20 free fermions in a polyomino of 16 squares

· A B C D ·
· E F G H I
· · J K · ·
L M N · · ·
· O P · · ·

A to P are unit squares. Spinless fermions fill the lowest 20 levels λₙ of the continuum −∇² in their union, which has hard walls. Bound each level and the total energy. Which level is sin πx sin πy?

Bounds are rounded outwards (lower ones down, upper ones up). Gaps and percentages come from the printed bounds.

With area 16, the Li–Yau bound on the sum is 2π×20²/16 ≥ 157.0. Cutting the region into rectangles, and freeing each side that isn't entirely wall, lowers every level. A rectangle's levels are π² times the sum of (half-waves/length)² along x and y:

piece | size | hard on | levels/π²
ABCDEFGH | 4×2 | left, top | (1/8)² + (1/4)² = 5/64; (3/8)² + (1/4)² = 13/64; (5/8)² + (1/4)² = 29/64; (1/8)² + (3/4)² = 37/64; (3/8)² + (3/4)² = 45/64; (7/8)² + (1/4)² = 53/64; (5/8)² + (3/4)² = 61/64; (7/8)² + (3/4)² = 85/64; (9/8)² + (1/4)² = 85/64; (1/8)² + (5/4)² = 101/64; too high: (3/8)² + (5/4)² = 109/64
I | 1×1 | right, bottom, top | (1/2)² + 1 = 5/4; too high: (3/2)² + 1 = 13/4
JK | 2×1 | left, right | (1/2)² + 0 = 1/4; 1 + 0 = 1; (1/2)² + 1 = 5/4; too high: 1 + 1 = 2
L | 1×1 | left, bottom, top | (1/2)² + 1 = 5/4; too high: (3/2)² + 1 = 13/4
MNOP | 2×2 | right, bottom | (1/4)² + (1/4)² = 1/8; (1/4)² + (3/4)² = 5/8; (3/4)² + (1/4)² = 5/8; (3/4)² + (3/4)² = 9/8; (1/4)² + (5/4)² = 13/8; (5/4)² + (1/4)² = 13/8; too high: (3/4)² + (5/4)² = 17/8

Hard partitions raise every level:

piece | size | levels/π²
ABCDEFGH | 4×2 | (1/4)² + (1/2)² = 5/16; (1/2)² + (1/2)² = 1/2; (3/4)² + (1/2)² = 13/16; (1/4)² + 1 = 17/16; (1/2)² + 1 = 5/4; 1 + (1/2)² = 5/4; (3/4)² + 1 = 25/16; (5/4)² + (1/2)² = 29/16; 1 + 1 = 2; (1/4)² + (3/2)² = 37/16; (1/2)² + (3/2)² = 5/2; (3/2)² + (1/2)² = 5/2; too high: (5/4)² + 1 = 41/16
I, L | 1×1 | 1 + 1 = 2; too high: 1 + 2² = 5
JK | 2×1 | (1/2)² + 1 = 5/4; 1 + 1 = 2; too high: (3/2)² + 1 = 13/4
MNOP | 2×2 | (1/2)² + (1/2)² = 1/2; (1/2)² + 1 = 5/4; 1 + (1/2)² = 5/4; 1 + 1 = 2; (1/2)² + (3/2)² = 5/2; (3/2)² + (1/2)² = 5/2; too high: 1 + (3/2)² = 13/4

Crouzeix–Raviart levels μₙ on triangles of diameter at most h give 1/λₙ ≤ 1/μₙ + (0.1893h)² (Liu). This proves λ₂₄ ≥ 24.9, which lets the Lehmann–Goerisch method turn 23 piecewise polynomial Ritz functions into lower bounds. Level by level, there are four lower bounds and two upper ones:

n | ≥ cut | ≥ enclosing 6×5 box | ≥ Liu | ≥ Lehmann | ≤ Ritz | ≤ partitioned
1 | 0.77 | 0.66 | 2.23 | 2.2567 | 2.2568 | 3.09
2 | 1.23 | 1.49 | 4.40 | 4.4476 | 4.4477 | 4.94
3 | 2.00 | 1.85 | 4.55 | 4.5913 | 4.5914 | 4.94
4 | 2.46 | 2.67 | 5.48 | 5.5311 | 5.5312 | 8.02
5 | 4.47 | 2.86 | 7.62 | 7.7134 | 7.7135 | 10.49
6 | 5.70 | 3.82 | 9.33 | 9.4801 | 9.4802 | 12.34
7 | 6.16 | 4.04 | 10.18 | 10.3315 | 10.3316 | 12.34
8 | 6.16 | 4.64 | 10.26 | 10.4069 | 10.4071 | 12.34
9 | 6.93 | 4.78 | 10.91 | 11.0533 | 11.0534 | 12.34
10 | 8.17 | 5.96 | 11.30 | 11.4435 | 11.4436 | 12.34
11 | 9.40 | 6.02 | 13.60 | 13.7837 | 13.7839 | 15.43
12 | 9.86 | 6.59 | 14.27 | 14.4682 | 14.4684 | 17.89
13 | 11.10 | 7.24 | 14.76 | 14.9770 | 14.9772 | 19.74
14 | 12.33 | 7.41 | 14.90 | 15.1420 | 15.1422 | 19.74
15 | 12.33 | 7.93 | 16.80 | 17.1113 | 17.1116 | 19.74
16 | 12.33 | 8.43 | 17.65 | 17.9347 | 17.9352 | 19.74
17 | 13.10 | 8.78 | 19.00 | 19.3534 | 19.3541 | 19.74
18 | 13.10 | 10.14 | 19.35 | 19.7391 | 19.7393 | 22.83
19 | 15.57 | 10.26 | 21.18 | 21.6272 | 21.6290 | 24.68
20 | 16.03 | 10.40 | 22.26 | 22.7824 | 22.7854 | 24.68

Below, bracketing sums the cut and partitioned columns, and the finer Liu row and the last row sum theirs. The other rows are separate runs. Rows with a polynomial degree use Lehmann–Goerisch and Ritz, on meshes that are plain or graded towards the re-entrant corners. Liu's totals are compared with the last upper bound.

method | size | total ≥ | total ≤ | gap/upper | time
bracketing | 5 and 5 pieces | 169 | 298 | 43% | –
Liu, h = 0.50 | 360 edges | 205.0 | – | 19% | 40 ms
Liu, h = 0.13 | 6048 edges | 250.0 | – | 1.6% | 0.7 s
degree 2 | 105 functions | no bound, as Ritz value 23 is 28.23 | 277.9 | – | 6 ms
degree 3 | 253 functions | 239 | 256 | 6.6% | 20 ms
degree 3, graded | 865 functions | 248.8 | 254.8 | 2.4% | 60 ms
degree 5, graded | 4221 functions | 254.1744 | 254.1828 | 0.0033% | 0.3 s

The function sin πx sin πy vanishes on every grid line, so 2π² = 19.739… is an exact level. Only the enclosure of λ₁₈ contains it, so it is that level, and simple. It has 16 nodal domains, where Courant's theorem allows 18.